Lower bounds from spin-reflection positivity for a 14-site piece of the square lattice in the attractive Hubbard model

The sites, with one orbital each, lie on a square grid:

 1   2   3   4   5   6
 7   8   9  10  11  12
    13  14

The 19 nearest-neighbour bonds are 1–2–3–4–5–6, 7–8–9–10–11–12, 13–14, 1–7, 2–8, 3–9, 4–10, 5–11, 6–12, 8–13 and 9–14. The Hamiltonian is H = −t Σ hᵢⱼ + U Σ nᵢ↑nᵢ↓, where hᵢⱼ = Σσ (c†ᵢσ cⱼσ + h.c.) hops along a bond. Here t = 1 and U = −3, so energies are in units of t.

E(N) is the lowest energy of this finite lattice model with N electrons. We certify E(4) and its even neighbours.

Bounds are rounded outwards (lower ones down, upper ones up), unless marked ≈. Differences and percentages come from the printed numbers, and errors marked < are rounded up.

Every multiplet of 4 electrons has a state with two of each spin. Its amplitudes form a 91×91 matrix W, indexed by the up and down occupations a and b. H acts as L(W) = TW + WT + D∘W, where T is the one-body operator for two spinless fermions, ∘ multiplies entries and D(a, b) = −3a·b. So D is minus a Gram matrix.

Replacing a Hermitian W by |W| can't raise that term and changes no other, so some lowest state has W₀ ⪰ 0 (Lieb). If W ≻ 0 and L(W) ⪰ eW, then E(4) tr(W₀W) = tr(W₀L(W)) ≥ e tr(W₀W). This matrix form of Barta's bound needs only 91×91 factorizations for 8,281 amplitudes. The one-electron levels are ±2.949, ±2.348, ±1.527, ±1.348, ±0.661, ±0.450 and 0 (twice). W = 1 has L(W) = 2T − 6, so the lowest two give e ≈ 2×(−5.297) − 6 = −16.594. The best determinant found gives −11.67074 and a converged Lanczos vector −12.25613. Errors below are measured from the latter, as shares of the correlation energy between the two, 0.58539.

The matrix exp(−βT) is a number-projected BCS state, and multiplying its entries by exp(−gD), a Gutzwiller factor, keeps it positive. With tr W² = 1 and δ = 10⁻⁷ added to the diagonal, the largest e and the Rayleigh quotient bracket E(4) (a dash is below −100):

β | g = 0 | g = 0.05 | g = 0.1 | g = 0.2 | g = 0.3
0.3 | [−13.7, −10.2] | [−14.0, −9.8] | [−14.2, −9.5] | [−14.6, −8.8] | [−15.0, −8.1]
0.5 | [−22.1, −11.2] | [−13.10, −11.0] | [−13.4, −10.7] | [−13.8, −10.0] | [−14.2, −9.3]
0.7 | [−67, −11.59] | [−17.9, −11.60] | [−12.84, −11.48] | [−13.24, −10.9] | [−13.7, −10.1]
1.5 | [–, −11.73] | [−34, −11.95] | [−18.1, −12.08] | [−12.77, −12.03] | [−12.91, −11.53]
3 | [–, −11.64] | [−44, −11.87] | [−27, −12.04] | [−18.6, −12.13] | [−16.6, −11.81]
10 | [–, −11.60] | [–, −11.82] | [−80, −11.99] | [−72, −12.10] | [−64, −11.81]

The best lower bound here, at β = 1.5 and g = 0.2, errs by 88%, and the best upper bound, at β = 3 and g = 0.2, by 22%. The latter state's own lower bound is worse than that of W = 1. Lanczos vectors grown from W = 1 needn't be positive, so δ is tuned for their lower bounds.

steps | least eigenvalue of W | δ | E(4) ≥ | error | E(4) ≤ | error
4 | −0.03 | 0.1 | −13.39 | 194% | −11.338 | 157%
8 | −0.01 | 0.1 | −13.61 | 231% | −12.198 | 9.9%
12 | −4×10⁻⁴ | 0.003 | −12.83 | 98% | −12.2542 | 0.33%
16 | 10⁻⁵ | 0.001 | −12.46 | 35% | −12.25597 | 0.027%
24 | 7×10⁻⁵ | 10⁻⁴ | −12.2629 | 1.2% | −12.25613 | <0.002%

After 68 Lanczos steps, W's eigenvalues begin 0.916, 0.187, 0.173, 0.147 and 0.141. With δ = 10⁻⁷ it proves −12.25615 ≤ E(4) ≤ −12.25613, in 0.05 s. Other sectors go the same way.

N | size of W | free electrons | E(N) ≥ | E(N) ≤ | E(N) − E(N − 2)
2 | 14 | −5.898 | −6.5139 | −6.5138 | –
4 | 91 | −10.594 | −12.2562 | −12.2561 | [−5.7424, −5.7422]
6 | 364 | −13.648 | −16.9457 | −16.9456 | [−4.6896, −4.6894]
8 | 1001 | −16.344 | −21.3745 | −21.3743 | [−4.4289, −4.4286]

So at N = 4 the next pair costs 1.0526 to 1.0530 more than the last, against 1.642 for free electrons.